Slowest relaxation of a stirred mixture of 3 species

N particles react by
2A ⇌ 2B, k = 1 forward, 1 back
2A ⇌ 2C, k = 3 forward, 3 back
A + B ⇌ A + C, k = 1 forward, 1 back
2B ⇌ 2C, k = 2 forward, 2 back
B + C ⇌ 2C, k = 1 forward, 1 back
at rates k·nn′/N, or k·n(n − 1)/N for like reactants. Bound the master equation's least nonzero decay rate Δ, over all compositions, as N → ∞.

All bounds are rounded outwards (lower ones down, upper ones up). The percentage width comes from the printed bounds.

Write dp/dt = −Hp/N. Detailed balance holds at A:B:C = 1:1:1, so H is similar to a sum of positive terms hᵢⱼ, one for each pair of particles. Two particles: H = [[8,−2,0,−6], [−2,6,0,−4], [0,0,1,−2], [−6,−4,−1,12]] on AA,BB,BC,CC; H = [[1,−1], [−1,1]] on AB,AC. So a pair term has norm at most 16.862.

Upper bounds. The fractions obey a′ = −8a² + 2b² + 6c², b′ = 2a² − ab + ac − 6b² − bc + 5c², c′ = 6a² + ab − ac + 4b² + bc − 11c². Near an equilibrium, linear observables are eigenfunctions up to an error of order 1/√N, so each nonzero eigenvalue x of the linearized dynamics is at least Δ. Its matrix is minus the Jacobian. For example, by composition A:B:C,
1:1:1 has [[16,−4,−12], [−4,14,−10], [−12,−10,22]]/3, x(3x² − 52x + 208) = 0, so Δ ≤ (26 − 2√13)/3 ≤ 6.263.

Lower bounds. H² sums products of pair terms that coincide (≥ 0), share one particle (T) or are disjoint (R ≥ 0). If T + tR ≥ κH for n particles and some fixed t, averaging over the n-subsets of N particles gives T + tR(n − 3)/(N − 3) ≥ κH(N − 2)/(n − 2). For large N the left side is at most H², so Δ ≥ κ/(n − 2). For n = 3, κ is the least generalized eigenvalue away from the zero mode. On the classes of connected states on which H acts:
AAA,ABB,ABC,ACC: H = [[24,−2,0,−6], [−6,8,−1,−4], [0,−2,3,−4], [−18,−4,−2,14]], T = [[384,−36,8,−108], [−108,34,−5,12], [48,−10,12,−30], [−324,12,−15,126]], 41κ³ − 956κ² + 5120κ − 7920 = 0, κ = 3.139
AAB,AAC,BBB,BBC,BCC,CCC: H = [[10,−2,−6,0,−6,0], [−2,10,0,−2,0,−18], [−2,0,18,0,−4,0], [0,−2,0,8,−2,−12], [−6,0,−12,−2,14,−6], [0,−6,0,−4,−2,36]], T = [[44,−36,−84,4,−8,72], [−36,108,12,40,40,−468], [−28,4,216,0,−56,24], [4,40,0,58,−2,−300], [−8,40,−168,−2,92,−198], [24,−156,24,−100,−66,870]], 584κ⁵ − 26990κ⁴ + 391811κ³ − 2184326κ² + 4728224κ − 3014240 = 0, κ = 1.078
So Δ ≥ 1.07.
For n = 4, t = 1, κ is the least generalized eigenvalue away from the zero mode. On the classes of connected states on which H acts:
the 9 states connected to AAAA: κ = 6.207
AAAB,AAAC,ABBB,ABBC,ABCC,ACCC: H = [[27,−3,−6,0,−6,0], [−3,27,0,−2,0,−18], [−6,0,21,−1,−4,0], [0,−6,−3,11,−4,−12], [−18,0,−12,−4,17,−9], [0,−18,0,−4,−3,39]], T + R = [[564,−156,−204,24,−128,108], [−156,756,24,0,68,−828], [−204,24,354,−22,−52,48], [72,0,−66,132,−42,−276], [−384,204,−156,−42,278,−372], [108,−828,48,−92,−124,1320]], κ = 8.281
So Δ ≥ 3.10.

Lower bounds on Δ as n grows. Knabe's version uses only the n-particle gap ε and the pair term's norm, and the other columns are κ/(n − 2):
n | largest matrix | gap ε of H ≥ | Knabe (ε − 16.862)/(n − 2) | t = 0 | t = 1 | t = 100 | seconds
3 | 6 | 4.823 | none | 1.07 | 1.07 | 1.07 | 0.02
4 | 9 | 9.952 | none | 1.87 | 3.10 | 5.35 | 0.03
5 | 12 | 16.74 | none | 2.49 | 4.10 | 5.98 | 0.03
7 | 20 | 35.09 | 3.6456 | 3.03 | 5.21 | 6.226 | 0.04
10 | 36 | 54.8 | 4.74 | 3.28 | 5.77 | 6.2556 | 0.05
15 | 72 | 86.37 | 5.34 | 3.36 | 5.99 | 6.2592 | 0.07
25 | 182 | 149 | 5.74 | 3.36 | 6.11 | 6.2609 | 0.3

So 6.2609 ≤ Δ ≤ 6.263, a width of 0.034% of the upper bound. A worst state (uncertified) at n = 25, t = 100 has mean composition 34:34:32%, against 33:33:33% (100% in all before rounding) for the best equilibrium above.